(s + p)⊗t₁ᵤ pseudo-Jahn–Teller model with anharmonicity: lowest level of a sector

A level |s⟩ (σz = −1) and three degenerate levels |i⟩ (σz = +1) are mixed by three degenerate vibrations aᵢ. Their number of quanta, N = Σaᵢ†aᵢ, has no cut-off, and in units of one quantum
H = N + σz + 0.5N(N − 1) + 0.2Σᵢ(|s⟩⟨i| + |i⟩⟨s|)(aᵢ + aᵢ†).
Enclose the lowest energy E among the states that H connects to |s⟩ with no quanta.

Bounds and percentage ranges are rounded outwards (lower ends down, upper ends up). Gaps, misses and percentage errors come from the printed numbers.

Rotations and reflections leave one state for each N: (Σaᵢ†²)ʲ on the starting state for N = 2j, and Σaᵢ†|i⟩⟨s| on that for N = 2j+1. Raising an |s⟩ state gives Σaᵢaᵢ† = N + 3 as the squared norm, and lowering it gives N. In this chain d(n) = ⟨n|H|n⟩ and β(n) = ⟨n−1|H|n⟩², counting sites from 0.
d(2j) = 2j − 1 + 0.5(2j)(2j−1) = 2j² + j − 1, β(2j) = 0.04(2j).
d(2j+1) = (2j+1) + 1 + 0.5(2j+1)(2j) = 2j² + 3j + 2, β(2j+1) = 0.04(2j+3).
Thus d = −1, 2, 2, 7, 9, 16, 20, 29, … and β = 0, 0.12, 0.08, 0.2, 0.16, 0.28, 0.24, 0.36, ….

For any weight q > 0, a link can lower the energy by at most qψ(n)² + (β/q)ψ(n−1)², by a completed square. So H ≥ diag R, with R(n) = d(n) − q(n) − β(n+1)/q(n+1) and q(0) = 0. The weights q(2j) = 2j and q(2j+1) = 2j+3 give
R(2j) = 2j² + j − 1 − 2j − 0.04 = 2j² − j − 1.04,
R(2j+1) = 2j² + 3j + 2 − (2j+3) − 0.04 = 2j² + j − 1.04.
So R = −1.04, −1.04, −0.04, 1.96, 4.96, … and E ≥ R(0) = −1.04.

Now keep sites 0 to 3 exact. For the tail, q(2j) = 1.25(2j) and q(2j+1) = 1.25(2j+3) give
R(2j) = 2j² + j − 1 − 1.25(2j) − 0.032 = 2j² − 1.5j − 1.032,
R(2j+1) = 2j² + 3j + 2 − 1.25(2j+3) − 0.032 = 2j² + 0.5j − 1.782.
Beyond site 3, R(n) ≥ R(4) = 3.968 ≥ x = −1.04, so there the pivots of H − x, eliminated inwards by p(n) = d(n) − x − β(n+1)/p(n+1), are at least q(n). From q(4) = 5, rounding down:
p(3): 8.04 − 0.16/5 → 8.008
p(2): 3.04 − 0.2/8.008 → 3.015
p(1): 3.04 − 0.08/3.015 → 3.0134
p(0): 0.04 − 0.12/3.0134 → 0.0001
All are positive, so E ≥ −1.04. The state ψ = (100, −11, 1) has Σψ² = 10122 and Σdψ² = −10000 + 242 + 2 = −9756, and the links subtract 2(1100√0.12 + 11√0.08) ≥ 768.3, so ⟨H⟩ ≤ (−9756 − 768.3)/10122 ≤ −1.0397.

The coupling lowers the level by S = d(0) − E ≈ 0.0398. Each row is a separate certificate, whose pivots keep more digits than the worked ones.
last site kept | lower (pivots) | upper (chain cut there) | gap/S | time
1 | −1.03990 | −1.03948 | 0.011 | 5 ms
2 | −1.0398245 | −1.0398207 | 9.5e-5 | 4 ms
3 | −1.039823605 | −1.039823592 | 3.3e-7 | 3 ms

The bound −1.04 misses by 0.44% of S, of which 66% is ⟨R⟩ − R(0) and 34% the dropped squares. Uncertified, ⟨N⟩ ≈ 0.0133 and ⟨σz⟩ ≈ −0.974.

Second-order perturbation theory about site 0 gives −1 − 0.12/3 ≈ −1.04000000, which is too low by 0.44% of S. Fourth order adds (0.12/3²)(0.12/3 − 0.08/3) ≈ 0.00017778, and the sum, −1.03982222, is too high by 0.0034% to 0.0035% of S.

With the couplings scaled by λ, new round weights, and the miss and S taken from each row's upper bound:
λ | bound from the least R | E | its miss/S
0.25 | −1.002500000 | [−1.002499307, −1.002499305] | 0.028%
0.5 | −1.0100000 | [−1.0099890, −1.0099889] | 0.11%
1.5 | −1.090000 | [−1.089116, −1.089115] | 0.99%
2 | −1.16000 | [−1.15725, −1.15724] | 1.8%
3 | −1.3600 | [−1.3466, −1.3465] | 3.9%